Weighted clusters for the spin-1/2 Heisenberg model in a field on the frustrated bilayer dice lattice, J = (1, 1, 1, 1), h = 3

Spins 1/2 sit on the infinite frustrated bilayer dice lattice. Its 2D cell has six sites (A1, A2, B1 to B4), and B1(−1,0) is B1 shifted by (−1,0) cells. Each cell's 27 bonds form four symmetry classes:
class 1, J₁ = 1: A1–B1, A1–B1(−1,0), A1–B1(−1,1), A1–B2, A1–B2(−1,0), A1–B2(0,−1), A2–B3, A2–B3(−1,0), A2–B3(0,−1), A2–B4, A2–B4(−1,0), A2–B4(−1,1) (in a layer, making separate nets)
class 2, J₂ = 1: B1–B4, B2–B3 (rungs, making dimers)
class 3, J₃ = 1: A1–A2 (rungs, making dimers)
class 4, J₄ = 1: A1–B3, A1–B3(−1,0), A1–B3(0,−1), A1–B4, A1–B4(−1,0), A1–B4(−1,1), A2–B1, A2–B1(−1,0), A2–B1(−1,1), A2–B2, A2–B2(−1,0), A2–B2(0,−1) (diagonals between the layers, making separate nets)
H = Σ J Sᵢ·Sⱼ − h Σ Sᶻᵢ counts each bond once, with h = 3 and ħ = 1. Bound the ground-state energy per site, e.

Bounds are rounded outwards (lower ones down, upper ones up), and the levels in the term-by-term sum down. Gaps and percentages come from the printed numbers.

Let c₁, c₂, c₃, c₄ be the means of ⟨S·S⟩ over each class and m(A), m(B) those of ⟨Sᶻ⟩ over each letter's sites. Then e = 2c₁ + (1/3)c₂ + (1/6)c₃ + 2c₄ − m(A) − 2m(B). Let each bond take the field (3/13)|J| from an A site and (3/7)|J| from a B site. One bond splits by its total Sᶻ, with levels −0.25 ± √(0.5² + (9/91)²), −29/364, 211/364 in classes 1 and 4; −0.75, 0.25, −5/28, 19/28 in class 2; −0.75, 0.25, 1/52, 25/52 in class 3. Term by term, e ≥ −4 × 0.7597 − (1/2) × 0.75 = −3.4138.

Any state bounds e from above. These repeat a unit along the given cell vectors, perhaps with commuting or disjoint gates on top, so that interval arithmetic can evaluate them on the infinite lattice.
optimized unit | repeated by | e ≤
six unentangled spins | (1,0) (0,1) | −1.375 + 10⁻⁶
six spins with 27 commuting gates exp(−iθSᶻSᶻ), one a bond, in local axes | (1,0) (0,1) | −1.4913
one 16-site and one 2-site cluster | (1,1) (1,−2) | −1.4470
one 16-site and one 2-site cluster joined by four 4-site gates | (1,1) (1,−2) | −1.4724

For Anderson's cluster bound, spread one cell's total couplings, 12 for c₁, 2 for c₂, 1 for c₃, 12 for c₄, −6 for m(A) and −12 for m(B), over the matching terms in a cluster, to make an operator W. Averaged over its symmetry copies, ⟨W⟩ = 6e in the ground state, so e ≥ λ/6 for its lowest eigenvalue λ. The weights can be tuned, and other terms added with weights that cancel over equivalent places, since neither changes that average. These are six of 48 clusters tried with tuned weights, each the best trade-off of bound and simplicity in its size range, except III, picked as a weaker contrast:
I, B1 with five of its seven neighbours: B1, B4, A1(1,0), A1(1,−1), A2(1,0), A2(1,−1)
II, a class-2 bond with its six neighbours: B1, B4, A1, A2, A1(1,0), A2(1,0), A1(1,−1), A2(1,−1)
III, a tetrahedron with four of its 14 neighbours: A1, A2, B2, B3, B2(−1,0), B2(0,−1), B3(−1,0), B3(0,−1)
IV, a tetrahedron with four of its 14 neighbours and two further sites: A1, A2, B2, B3, A1(1,0), A1(0,1), A2(1,0), A2(0,1), B1(0,1), B4(0,1)
V, a tetrahedron with four of its 14 neighbours and four further sites: A1, A2, B2, B3, A1(1,0), A1(0,1), A2(1,0), A2(0,1), B1(0,1), B4(0,1), A1(1,1), A2(1,1)
VI, a class-2 bond with its six neighbours and six further sites: B1, B4, A1, A2, A1(1,0), A2(1,0), A1(1,−1), A2(1,−1), B2, B3, B2(0,−1), B3(0,−1), B2(1,−1), B3(1,−1)

The table has certified lower bounds on e, with the number of free weights in brackets. The gap is from a row's best bound to the best trial state's energy, relative to that energy's magnitude, 1.4913.
cluster | sites | bonds by class | equal weights | tuned weights | added pair terms | added three-site terms | gap | seconds
I | 6 | 4+1+2+4 | −1.6585 | none free | none free | none free | 11% | 0.2
II | 8 | 6+1+3+6 | −1.5562 | none free | none free | none free | 4.4% | 0.2
III | 8 | 6+3+1+6 | −1.7741 | none free | none free | none free | 19% | 0.2
IV | 10 | 10+2+3+10 | −1.6110 | −1.5561 (8) | −1.5561 (24) | −1.5561 (89) | 4.3% | 2
V | 12 | 12+2+4+12 | −1.5610 | −1.5510 (4) | −1.5459 (14) | −1.5458 (51) | 3.7% | 7
VI | 14 | 18+4+3+18 | −1.6003 | −1.5544 (4) | −1.5538 (10) | not run | 4.2% | 12
On V, tuned weights close 14% of the gap from −1.5610, added pair terms 7.3% and added three-site terms 0.14%. The 6 sites of I beat the 8 of III by 0.1156.

Number the sites of II from 1 to 8. Equal weights put 2 for c₁ on 1–3, 1–5, 1–7, 2–4, 2–6, 2–8; 2 for c₂ on 1–2; 1/3 for c₃ on 3–4, 5–6, 7–8; 2 for c₄ on 1–4, 1–6, 1–8, 2–3, 2–5, 2–7; −1 for m(A) on 3, 4, 5, 6, 7, 8; −6 for m(B) on 1, 2. For total Sᶻ = −4, −3, −2, −1, 0, W's lowest levels are 15.7500, 1.7500, −9.3370, −9.3349, −9.2100, and no other sector goes below the least of them. Interval Cholesky factorization proves W ≥ −9.3371, so e ≥ −1.5562.

The best lower bound is the table's entry for V with added three-site terms, whose certificate isn't printed. So −1.5458 ≤ e ≤ −1.4913, which is 0.1163 to 0.1708 below the unentangled state's −1.375.
uncertified mean | optimum of cluster V | best trial state | difference × coefficient in e
c₁ | −0.3050 | −0.2793 | 0.0514
c₂ | 0.2500 | 0.2500 | 0.0000
c₃ | 0.2500 | 0.2500 | 0.0000
c₄ | −0.3050 | −0.2793 | 0.0514
m(A) | −0.4378 | −0.4619 | 0.0241
m(B) | 0.4443 | 0.4806 | −0.0726
The last column adds up to 0.0543, which differs from cluster V's gap of 0.0545 owing to rounding.

Retuning cluster V, without added terms, at other values of h gives these bounds, beside some of its uncertified means:
h | e ≥ | m(A) | m(B)
0 | −1.1877 | 0.00 | 0.00
1 | −1.2807 | −0.42 | 0.39
2 | −1.4094 | −0.45 | 0.43
4 | −1.7256 | −0.20 | 0.40
5 | −1.9492 | −0.08 | 0.40
7 | −2.5522 | 0.17 | 0.43
Used as a trial state at another h, the original ground state has energy e + (−(1/3)m(A) − (2/3)m(B))(h − 3), which can't be below that row's bound. Since e ≤ −1.4913, h = 5 gives (1/3)m(A) + (2/3)m(B) ≤ (−1.9492 + 1.4913)/(−2) ≤ 0.229 and h = 1 gives (1/3)m(A) + (2/3)m(B) ≥ (−1.2807 + 1.4913)/2 ≥ 0.105.